Bounds on the magnetization curve of the spin-1 Heisenberg antiferromagnet on the kagome lattice with centred triangles, J = (1, 3/4)

Spins 1 sit on the infinite kagome lattice with centred triangles. Its 2D cell has five sites (A1 to A3, B1, B2), and A2(0,1) is A2 shifted by (0,1) cells. Each cell's twelve bonds form two symmetry classes:
class 1, J₁ = 1: A1–A2, A1–A2(0,1), A1–A3, A1–A3(−1,1), A2–A3, A2–A3(−1,0) (making a connected net)
class 2, J₂ = 3/4: A1–B1, A1–B2(0,1), A2–B1, A2–B2, A3–B1, A3–B2(1,0) (spokes, making a connected net)
H = Σ J Sᵢ·Sⱼ − h Σ Sᶻᵢ counts each bond once, with ħ = 1. Bound the ground-state energy per site e at every h ≥ 0, and the field h* at which all spins become polarized.

Decimal bounds and ranges are rounded outwards (lower ends down, upper ends up), the cone's coefficient of sin²θ up and its highest h down. Gaps and the trial energy's size come from the rounded bounds.

Let c₁, c₂ be the mean of ⟨S·S⟩ over each class, and m that of ⟨Sᶻ⟩, which by site letter is m = (3/5)m(A) + (2/5)m(B). Then e = (6/5)c₁ + (9/10)c₂ − hm. A piece with total spin T has Tᶻ ≤ T, so any rising line under its levels, plotted against T, is an operator inequality in Tᶻ. Averaged over the piece's symmetry copies, it holds for these means in any state. S₁, S₂, … are a piece's spins as listed, and a sum of spins shares its letter with its quantum number.

The bond A1–A2 has levels −2, −1, 1 at T = 0, 1, 2, so c₁ ≥ max[−2, 2m(A) − 2, 4m(A) − 3].
The bond A1–B1 likewise gives c₂ ≥ max[−2, m(A) + m(B) − 2, 2m(A) + 2m(B) − 3].
(a) On the tetrahedron {A1, A2, A3, B1}, T = S₁+S₂+S₃+S₄ gives S₁·S₂ + S₁·S₃ + S₁·S₄ + S₂·S₃ + S₂·S₄ + S₃·S₄ = (1/2)T(T+1) − 4. Its lowest level for each T is −4, −3, −1, 2, 6 at T = 0, 1, 2, 3, 4, and Tᶻ averages to 3m(A) + m(B). So
  3c₁ + 3c₂ ≥ max[−4, 3m(A) + m(B) − 4, 6m(A) + 2m(B) − 5, 9m(A) + 3m(B) − 7, 12m(A) + 4m(B) − 10].
(b) On the triangle {A1, A2, A3}, T = S₁+S₂+S₃ gives S₁·S₂ + S₁·S₃ + S₂·S₃ = (1/2)T(T+1) − 3. Its lowest level for each T is −3, −2, 0, 3 at T = 0, 1, 2, 3, and Tᶻ averages to 3m(A). So
  3c₁ ≥ max[−3, 3m(A) − 3, 6m(A) − 4, 9m(A) − 6].

Minimizing e under these, with c₁ ≤ 1, c₂ ≤ 1, |m(A)| ≤ 1 and |m(B)| ≤ 1, gives a broken line:
h | optimal c₁, c₂ | optimal m(A), m(B) | e ≥
0 to 3/2 | −1, −1/3 | −1/3, 1 | −3/2 − (1/5)h
3/2 to 7/2 | −1, 0 | 0, 1 | −6/5 − (2/5)h
7/2 to 11/2 | −2/3, 1/3 | 1/3, 1 | −1/2 − (3/5)h
11/2 to 15/2 | 0, 2/3 | 2/3, 1 | 3/5 − (4/5)h
above 15/2 | 1, 1 | 1, 1 | 21/10 − h
As e is concave in h, and its slope is at least −1, only the corners need proof, each by a positive combination of the inequalities:
  h = 0: e = (9/10)(c₁ + c₂) + (3/10)c₁ ≥ −6/5 − 3/10 = −3/2
  h = 3/2: e = (3/10)(−m(B)) + (3/10)(3c₁ + 3c₂ − 3m(A) − m(B)) + (3/10)c₁ ≥ −3/10 − 6/5 − 3/10 = −9/5
  h = 7/2: e = (4/5)(−m(B)) + (3/10)(3c₁ + 3c₂ − 6m(A) − 2m(B)) + (3/10)(c₁ − m(A)) ≥ −4/5 − 3/2 − 3/10 = −13/5
  h = 11/2: e = (13/10)(−m(B)) + (9/10)(c₁ + c₂ − 3m(A) − m(B)) + (3/10)(c₁ − 2m(A)) ≥ −13/10 − 21/10 − 2/5 = −19/5
  h = 15/2: e = (9/5)(−m(B)) + (3/10)(3c₁ + 3c₂ − 12m(A) − 4m(B)) + (3/10)(c₁ − 3m(A)) ≥ −9/5 − 3 − 3/5 = −27/5

Trial states give upper bounds. In the cone state the spins have azimuth 0° at A1, 60° at A2, 210° at A3, 210° at B1, 210° at B2 in every cell, and one polar angle θ. So e ≤ −0.7124 sin²θ + (21/10) cos²θ − h cos θ, which is least at cos θ ≈ 0.1778 h, up to 1.
State 1 has A1 and A2 down and the rest up: c₁ = −1/3, c₂ = −1/3 and m = 1/5, so e ≤ −7/10 − (1/5)h.
State 2 has A1 down and the rest up: c₁ = −1/3, c₂ = 1/3 and m = 3/5, so e ≤ −1/10 − (3/5)h.
State 3 has all spins up: c₁ = 1, c₂ = 1 and m = 1, so e ≤ 21/10 − h.

The pieces are added one at a time below. Gaps are relative to 0.712, the size of the trial energy at h = 0. The last column is what the inequalities allow once e is at most the trial energy, before that is rounded.
h | e ≥ from bonds | with (a) | with (b) | e ≤ | gap | m over its saturated value
0 | −4.200 | −1.800 | −1.500 | −0.712 (cone) | 111% | ≤ 0.54
2 | −4.200 | −2.300 | −2.000 | −1.300 (state 2) | 98% | ≤ 0.72
4 | −4.900 | −3.100 | −2.900 | −2.500 (state 2) | 56% | 0.28 to 0.83
6 | −5.700 | −4.300 | −4.200 | −3.900 (state 3) | 42% | 0.52 to 1.00

Above h = 15/2 the lower bound equals the polarized state's energy, so h* ≤ 15/2 = 7.5. The cone is lower than that state up to h = 5.624. Small tilts εu, with u = 1, −1, 0, 0, 0 on A1, A2, A3, B1, B2, do better. As Σ(uᵢ − uⱼ)² is 12 and 4 by class, they change a cell's energy by ε²/2 times hΣSᵢuᵢ² − ΣJSᵢSⱼ(uᵢ − uⱼ)² = 2h − 15, which is negative for h < 15/2. So h* = 15/2 exactly.